A local average in the hard-core lattice gas on a three-dimensional net with coordination 2 and 6

The infinite net has sites A and B in each cell (x,y,z). The bonds are A–B, A–B(−1,0,0), B–B(0,1,0), B–B(0,0,1) and their translates, where a bare letter means cell 0. Each site holds n = 0 or 1 particles. The Boltzmann weight has a factor (1 − nᵢnⱼ) for each bond and (2/3)^nᵢ for each site. Bound ⟨nᵢ⟩ on site A, averaged over the lattice's symmetries, in any periodic Gibbs state.

Bounds are rounded outwards (lower ones down, upper ones up), and the gaps between them come from the printed numbers.

Averaging over lattice symmetries keeps a state Gibbs. In a Gibbs state any finite set of free sites has Boltzmann probabilities given its boundary (the Dobrushin–Lanford–Ruelle equations), but the boundary's distribution is unknown. So any quantity's average lies between its least and greatest conditional mean, and terms that average to zero by symmetry may be added to it first. The tables give these conditional means, with one boundary state for each distinct row of means, and in each ⟨X⟩ is the wanted average. Boundary states that break an exclusion, or leave the free sites no allowed state, cannot occur and are left out.

Let site 0 = A be free, with the boundary 1 = B, 2 = B(−1,0,0). Take X = n₀.
boundary | odds 0:1 | X
00 | 3:2 | 2/5
01 | 1:0 | 0
X is least at 01, so ⟨X⟩ ≥ 0. X is greatest at 00, so ⟨X⟩ ≤ 2/5.

Let sites 0 = B(−1,0,0) and 1 = A be free, with the boundary 2 = A(−1,0,0), 3 = B(−1,1,0), 4 = B(−1,−1,0), 5 = B(−1,0,1), 6 = B(−1,0,−1), 7 = B. Take X = n₁, Y = n₀, V = n₇ and W = (n₃ + n₄ + n₅ + n₆)/4. By symmetry ⟨Y⟩ = ⟨V⟩ and ⟨Y⟩ = ⟨W⟩.
boundary | odds 00:01:10 | X | Y | V | W | X − (2/5)(Y − V) + (3/17)(Y − W) | X + (2/5)(Y − V)
000000 | 3:2:2 | 2/7 | 2/7 | 0 | 0 | 132/595 | 2/5
000001 | 3:0:2 | 0 | 2/5 | 1 | 0 | 0.311 | −0.240
000010 | 3:2:0 | 2/5 | 0 | 0 | 1/4 | 0.356 | 2/5
000011 | 1:0:0 | 0 | 0 | 1 | 1/4 | 0.356 | −0.400
000110 | 3:2:0 | 2/5 | 0 | 0 | 1/2 | 0.312 | 2/5
000111 | 1:0:0 | 0 | 0 | 1 | 1/2 | 0.312 | −0.400
001110 | 3:2:0 | 2/5 | 0 | 0 | 3/4 | 0.268 | 2/5
001111 | 1:0:0 | 0 | 0 | 1 | 3/4 | 0.268 | −0.400
011110 | 3:2:0 | 2/5 | 0 | 0 | 1 | 0.224 | 2/5
011111 | 1:0:0 | 0 | 0 | 1 | 1 | 0.224 | −0.400
100000 | 3:2:0 | 2/5 | 0 | 0 | 0 | 0.400 | 2/5
100001 | 1:0:0 | 0 | 0 | 1 | 0 | 0.400 | −0.400
X − (2/5)(Y − V) + (3/17)(Y − W) is least at 000000, so ⟨X⟩ ≥ 132/595. X + (2/5)(Y − V) is greatest at 000000, 000010 and four other rows, so ⟨X⟩ ≤ 2/5.

Let sites 0 = A, 1 = B and 2 = A(1,0,0) be free, with the boundary 3 = B(−1,0,0), 4 = B(0,1,0), 5 = B(0,−1,0), 6 = B(0,0,1), 7 = B(0,0,−1), 8 = B(1,0,0). Take X = (n₀ + n₂)/2, Y = n₁, V = (n₃ + n₈)/2 and W = (n₄ + n₅ + n₆ + n₇)/4. By symmetry ⟨Y⟩ = ⟨V⟩ and ⟨V⟩ = ⟨W⟩.
boundary | odds 000:001:010:100:101 | X | Y | V | W | X − (7/25)(Y − V) + (5/38)(V − W) | X − (1/114)(Y − V) + (6/19)(V − W)
000000 | 9:6:6:6:4 | 10/31 | 6/31 | 0 | 0 | 208/775 | 0.321
000001 | 3:0:2:2:0 | 1/7 | 2/7 | 1/2 | 0 | 0.269 | 0.303
000010 | 9:6:0:6:4 | 2/5 | 0 | 0 | 1/4 | 0.367 | 61/190
000011 | 3:0:0:2:0 | 1/5 | 0 | 1/2 | 1/4 | 0.373 | 0.283
000110 | 9:6:0:6:4 | 2/5 | 0 | 0 | 1/2 | 0.334 | 0.242
000111 | 3:0:0:2:0 | 1/5 | 0 | 1/2 | 1/2 | 0.340 | 0.204
001110 | 9:6:0:6:4 | 2/5 | 0 | 0 | 3/4 | 0.301 | 0.163
001111 | 3:0:0:2:0 | 1/5 | 0 | 1/2 | 3/4 | 0.307 | 0.125
011110 | 9:6:0:6:4 | 2/5 | 0 | 0 | 1 | 0.2684 | 0.084
011111 | 3:0:0:2:0 | 1/5 | 0 | 1/2 | 1 | 0.274 | 0.046
100001 | 3:0:2:0:0 | 0 | 2/5 | 1 | 0 | 0.300 | 61/190
100011 | 1:0:0:0:0 | 0 | 0 | 1 | 1/4 | 0.379 | 0.246
100111 | 1:0:0:0:0 | 0 | 0 | 1 | 1/2 | 0.346 | 0.167
101111 | 1:0:0:0:0 | 0 | 0 | 1 | 3/4 | 0.313 | 0.088
111111 | 1:0:0:0:0 | 0 | 0 | 1 | 1 | 0.280 | 0.009
X − (7/25)(Y − V) + (5/38)(V − W) is least at 000000, so ⟨X⟩ ≥ 208/775. X − (1/114)(Y − V) + (6/19)(V − W) is greatest at 000010 and 100001, so ⟨X⟩ ≤ 61/190.

Using every such identity gives a linear program for the boundary states' probabilities. Each row below adds one set of free sites, which replaces any that it contains. Gaps are relative to |⟨nᵢ⟩|, which is 0.305 at the last row's midpoint.
region added | unknowns | ⟨nᵢ⟩ ≥ | ⟨nᵢ⟩ ≤ | gap | time
each single site | 21 | 0.171 | 0.386 | 70% | 0.02 s
B(−1,0,0), A | 24 | 0.254 | 0.321 | 22% | 0.01 s
B, B(0,0,1) | 152 | 0.280 | 0.321 | 13% | 0.05 s
A, B, A(1,0,0) | 146 | 0.291 | 0.321 | 9.8% | 0.04 s
B(−1,0,0), A, B | 269 | 0.291 | 0.321 | 9.8% | 0.1 s
B(−1,0,0), A, B, A(1,0,0) | 348 | 0.291 | 0.318 | 8.9% | 0.2 s
A, B, A(1,0,0), B(1,0,0), A(2,0,0) | 251 | 0.291 | 0.318 | 8.9% | 0.1 s
A, B, A(1,0,0), A(0,1,0), B(0,1,0), A(1,1,0) | 199 | 0.300 | 0.316 | 5.2% | 0.2 s
A, B, A(1,0,0), B(0,0,1), A(0,1,1), B(0,1,1), A(1,1,1) | 1,567 | 0.3013 | 0.3091 | 2.6% | 11 s
A, B, A(1,0,0), A(0,0,1), B(0,0,1), A(1,0,1), A(0,1,1), B(0,1,1), A(1,1,1) | 705 | 0.3013 | 0.3091 | 2.6% | 7 s

In row 4, the range is [0.000, 0.401] from one region and its own symmetries alone, [0.268, 0.321] with identities between single sites and [0.286, 0.321] with those between pairs. Using translations as the only lattice symmetry gives [0.287, 0.321]. The largest shifts, in total variation, that each neighbour alone can cause in a site's distribution sum to as much as 6×2/5 = 2.40, so Dobrushin's criterion does not apply. With the weight (2/3)^(nᵢ) changed to w^(nᵢ), row 4 gives [0.194, 0.206] at w = 1/3, [0.249, 0.270] at w = 1/2, [0.318, 0.356] at w = 4/5 and [0.331, 0.374] at w = 7/8.